Anticommutation bounds for Ising bonds with mixed axes in a field on a 13-site fragment of the triangular lattice

With Pauli matrices X, Y, Z on 13 sites, H is the sum of
3XᵢXⱼ on i–j = 4–7, 5–7, 7–9, 7–10
ZᵢZⱼ on i–j = 1–3, 1–4, 2–5, 2–6, 3–4, 5–6, 8–9, 8–12, 9–12, 10–11, 10–13, 11–13
YᵢYⱼ on i–j = 4–5, 9–10
−Zᵢ on every site
Bound its lowest eigenvalue E₀.

Bounds, including those on the stars' eigenvalues, are rounded outwards (lower ones down, upper ones up). Percentages come from the printed bounds.

The 31 terms alone give E₀ ≥ −4×3 − 27×1 = −39. If strings P anticommute in pairs, (Σ cP)² = Σ c². Split H into such groups, and add up their minima:
  3X₄X₇ + Z₁Z₄ + Y₄Y₅ ≥ −√11
  3X₅X₇ − Z₇ ≥ −√10
  3X₇X₉ + Y₉Y₁₀ − Z₉ ≥ −√11
  3X₇X₁₀ + Z₁₀Z₁₁ ≥ −√10
  the 21 terms left, one by one, ≥ −21
So E₀ ≥ −2×√11 − 2×√10 − 21×1 ≥ −33.958.

Halving some terms between two groups does better:
  1.5X₄X₇ + Z₁Z₄ ≥ −√3.25
  1.5X₄X₇ + 0.5Y₄Y₅ − Z₄ ≥ −√3.5
  1.5X₅X₇ + Z₅Z₆ + 0.5Y₄Y₅ ≥ −√3.5
  1.5X₅X₇ − Z₇ ≥ −√3.25
  1.5X₇X₉ + Z₈Z₉ + 0.5Y₉Y₁₀ ≥ −√3.5
  1.5X₇X₉ − Z₉ ≥ −√3.25
  1.5X₇X₁₀ + Z₁₀Z₁₁ ≥ −√3.25
  1.5X₇X₁₀ + Z₁₀Z₁₃ + 0.5Y₉Y₁₀ ≥ −√3.5
  the 17 terms left, one by one, ≥ −17
So E₀ ≥ −4×√3.25 − 4×√3.5 − 17×1 ≥ −31.695.

Or split H into stars, each with the field on a site and half of each of its bonds. Their lowest eigenvalues are at least −2 for {1,2,3,6,8,11,12,13}, −2.55 for {4,5,9,10} and −6.083 for {7}, so E₀ ≥ −32.283.

From above, take a stabilizer state with Z₂ = Z₃ = Z₆ = Z₈ = Z₁₁ = Z₁₃ = +1 and X₄X₇ = X₅X₇ = X₇X₉ = X₇X₁₀ = Z₁Z₃ = Z₈Z₁₂ = −1. Then Z₂Z₆ = Z₂·Z₆ = +1 (frustrated), Z₁₁Z₁₃ = Z₁₁·Z₁₃ = +1 (frustrated), Z₁ = Z₁Z₃·Z₃ = −1 (frustrated) and Z₁₂ = Z₈Z₁₂·Z₈ = −1 (frustrated). The other 15 terms average 0, as each anticommutes with one of these (Z₁Z₄ with X₄X₇, Z₂Z₅ with X₅X₇, Z₃Z₄ with X₄X₇, Z₅Z₆ with X₅X₇, Z₈Z₉ with X₇X₉, Z₉Z₁₂ with X₇X₉, Z₁₀Z₁₁ with X₇X₁₀, Z₁₀Z₁₃ with X₇X₁₀, …). So E₀ ≤ −4×3 − 8×1 + 4×1 = −16.

A Lanczos vector on 8192 states certifies E₀ ≤ −16.91135. Relative to that upper bound, the groups are 87% off, the stars 91% and the stabilizer state 5.4%. A moment bound minimizes ⟨H⟩ requiring only ⟨O†O⟩ ≥ 0, for O in the span of 1 and:
  the 39 single Paulis (19 moments after symmetry): E₀ ≥ −22.042, 30% off
  the 31 terms, knowing only which anticommute (Lovász): E₀ ≥ −29.814, 76% off
  the terms, with their true products (53 moments): E₀ ≥ −17.189, 1.6% off
  + all strings on a site or bond (128 moments, 0.1 s): E₀ ≥ −16.923, 0.069% off
  + products of touching terms (142 moments, 0.1 s): E₀ ≥ −16.91213, 0.0046% off
  + products of any two terms (722 moments, 22 s): E₀ ≥ −16.91136, <0.001% off

Uncertified means of each type of term:
term | Lovász | last relaxation | a ground state
XX | −0.674 | −0.921 | −0.921
ZZ | −0.819 | −0.208 | −0.245
YY | −0.122 | −0.190 | −0.190
Z | 0.897 | 0.229 | 0.195